A Jastrow factor for the transverse-field Ising model on an infinite decorated chain of three sites per cell

Each site has a spin ½ with Pauli matrices X, Y, Z, and a string is a product of these. H is the sum of h over all shifts of the site numbers by multiples of 3. Enclose the ground-state energy per cell, e₀, for
  (a) h = 3Z₁Z₃ + 3Z₁Z₄ + 3Z₂Z₃ + Z₂Z₅ − X₁ − 5X₂ − 5X₃
  (b) h = −2Z₁Z₃ − 2Z₁Z₄ − 2Z₂Z₃ − 2Z₂Z₅ − 5X₁ − 5X₂ − 5X₃

Bounds are rounded outwards (lower ones down, upper ones up). Percentages come from the rounded numbers as printed.

(a) Call a bond broken if its ZZ term is positive, and let ψ be the product of a factor x for each broken bond. No off-diagonal element of H is positive, so the least value of Hψ/ψ is a lower bound (Barta). Flipping a spin multiplies ψ by x for each of its bonds that breaks, and by 1/x for each that heals. Divide the size of each ZZ coupling into shares for its first and second site. Then Hψ/ψ is a sum over sites of a field term, the coefficient of X times those factors, and a bond term, the shares of the broken bonds minus those of the others. Each site can be minimized separately. Take
bond | x | shares of its two sites
1–3 | 2/3 | 1/4, 11/4
1–4 | 1/2 | 3/2, 3/2
2–3 | 3/4 | 2, 1
2–5 | 7/8 | 1/2, 1/2
Each line names a site's bonds, up to shifts, and gives its field term plus its bond term for every pattern, in binary order with 1 for broken (00, 01, 10, 11 for two bonds):
  site 1 (1–4, 1–3, 1–4), x = (1/2, 2/3, 1/2), shares (3/2, 1/4, 3/2): −1/6 − 13/4, −2/3 − 1/4, −3/8 − 11/4, −3/2 + 1/4, −2/3 − 1/4, −8/3 + 11/4, −3/2 + 1/4, −6 + 13/4; least −41/12
  site 2 (2–5, 2–3, 2–5), x = (7/8, 3/4, 7/8), shares (1/2, 2, 1/2): −735/256 − 3, −15/4 − 2, −245/48 + 1, −20/3 + 2, −15/4 − 2, −240/49 − 1, −20/3 + 2, −1280/147 + 3; least −289/49
  site 3 (1–3, 2–3), x = (2/3, 3/4), shares (11/4, 1): −5/2 − 15/4, −40/9 − 7/4, −45/8 + 7/4, −10 + 15/4; least −25/4
So e₀ ≥ −41/12 − 289/49 − 25/4 = −2288/147 ≥ −15.5647.

For an upper bound, take these blocks side by side (unnormalized, with Z = 1 on ↑), repeated every six sites:
  |↑↓⟩ on sites 1 and 4, with ⟨X₁⟩ = ⟨X₄⟩ = 0, ⟨Z₁⟩ = 1, ⟨Z₄⟩ = ⟨Z₁Z₄⟩ = −1
  2|↑↑⟩ + 5|↑↓⟩ + 2|↓↑⟩ + 3|↓↓⟩ on sites 2 and 3, with ⟨X₂⟩ = 19/21, ⟨Z₂⟩ = 8/21, ⟨X₃⟩ = 16/21, ⟨Z₃⟩ = −13/21, ⟨Z₂Z₃⟩ = −8/21
  3|↑↑⟩ + 2|↑↓⟩ + 5|↓↑⟩ + 2|↓↓⟩ on sites 5 and 6, with ⟨X₅⟩ = 19/21, ⟨Z₅⟩ = ⟨Z₅Z₆⟩ = −8/21, ⟨X₆⟩ = 16/21, ⟨Z₆⟩ = 13/21
A term's mean is the product of its parts' means in the blocks. The terms of h and of its shift by 3 give e₀ ≤ [3·(−13/21) + 3·(−1) + 3·(−8/21) + (8/21)·(−8/21) − 5·(19/21) − 5·(16/21) + 3·(−1)·(13/21) + 3·(−1) + 3·(−8/21) + (−8/21)·(8/21) − 5·(19/21) − 5·(16/21)]/2 = −6385/441 ≤ −14.4784.

Hence −15.5647 ≤ e₀ ≤ −14.4784, a gap of 7.5% of the trial energy's depth below the spectrum's mean (at 0). A ring of 12 sites gives −14.596 (uncertified).

(b) Take
bond | x | shares of its two sites
1–3 | 4/5 | 1, 1
1–4 | 6/7 | 1, 1
2–3 | 4/5 | 3/4, 5/4
2–5 | 6/7 | 1, 1
The site terms are
  site 1 (1–4, 1–3, 1–4), x = (6/7, 4/5, 6/7), shares (1, 1, 1): −144/49 − 3, −4 − 1, −225/49 − 1, −25/4 + 1, −4 − 1, −49/9 + 1, −25/4 + 1, −1225/144 + 3; least −291/49
  site 2 (2–5, 2–3, 2–5), x = (6/7, 4/5, 6/7), shares (1, 3/4, 1): −144/49 − 11/4, −4 − 3/4, −225/49 − 5/4, −25/4 + 3/4, −4 − 3/4, −49/9 + 5/4, −25/4 + 3/4, −1225/144 + 11/4; least −1145/196
  site 3 (1–3, 2–3), x = (4/5, 4/5), shares (1, 5/4): −16/5 − 9/4, −5 + 1/4, −5 − 1/4, −125/16 + 9/4; least −89/16
So e₀ ≥ −291/49 − 1145/196 − 89/16 ≥ −17.3432.

For an upper bound, take the state, repeated every three sites:
  6|↑↑↑⟩ + 4|↑↑↓⟩ + 5|↑↓↑⟩ + 5|↑↓↓⟩ + 5|↓↑↑⟩ + 5|↓↑↓⟩ + 4|↓↓↑⟩ + 6|↓↓↓⟩ on sites 1, 2 and 3, with ⟨X₁⟩ = ⟨X₂⟩ = 50/51, ⟨Z₁⟩ = ⟨Z₂⟩ = 0, ⟨X₃⟩ = 49/51, ⟨Z₁Z₃⟩ = ⟨Z₂Z₃⟩ = 10/51
This gives ⟨h⟩ = −2·(10/51) − 2·(10/51) − 5·(50/51) − 5·(50/51) − 5·(49/51) = −785/51 ≤ −15.3921.

Hence −17.3432 ≤ e₀ ≤ −15.3921, a gap of 13% of the trial energy's depth below the spectrum's mean (at 0). A ring of 12 sites gives −15.853.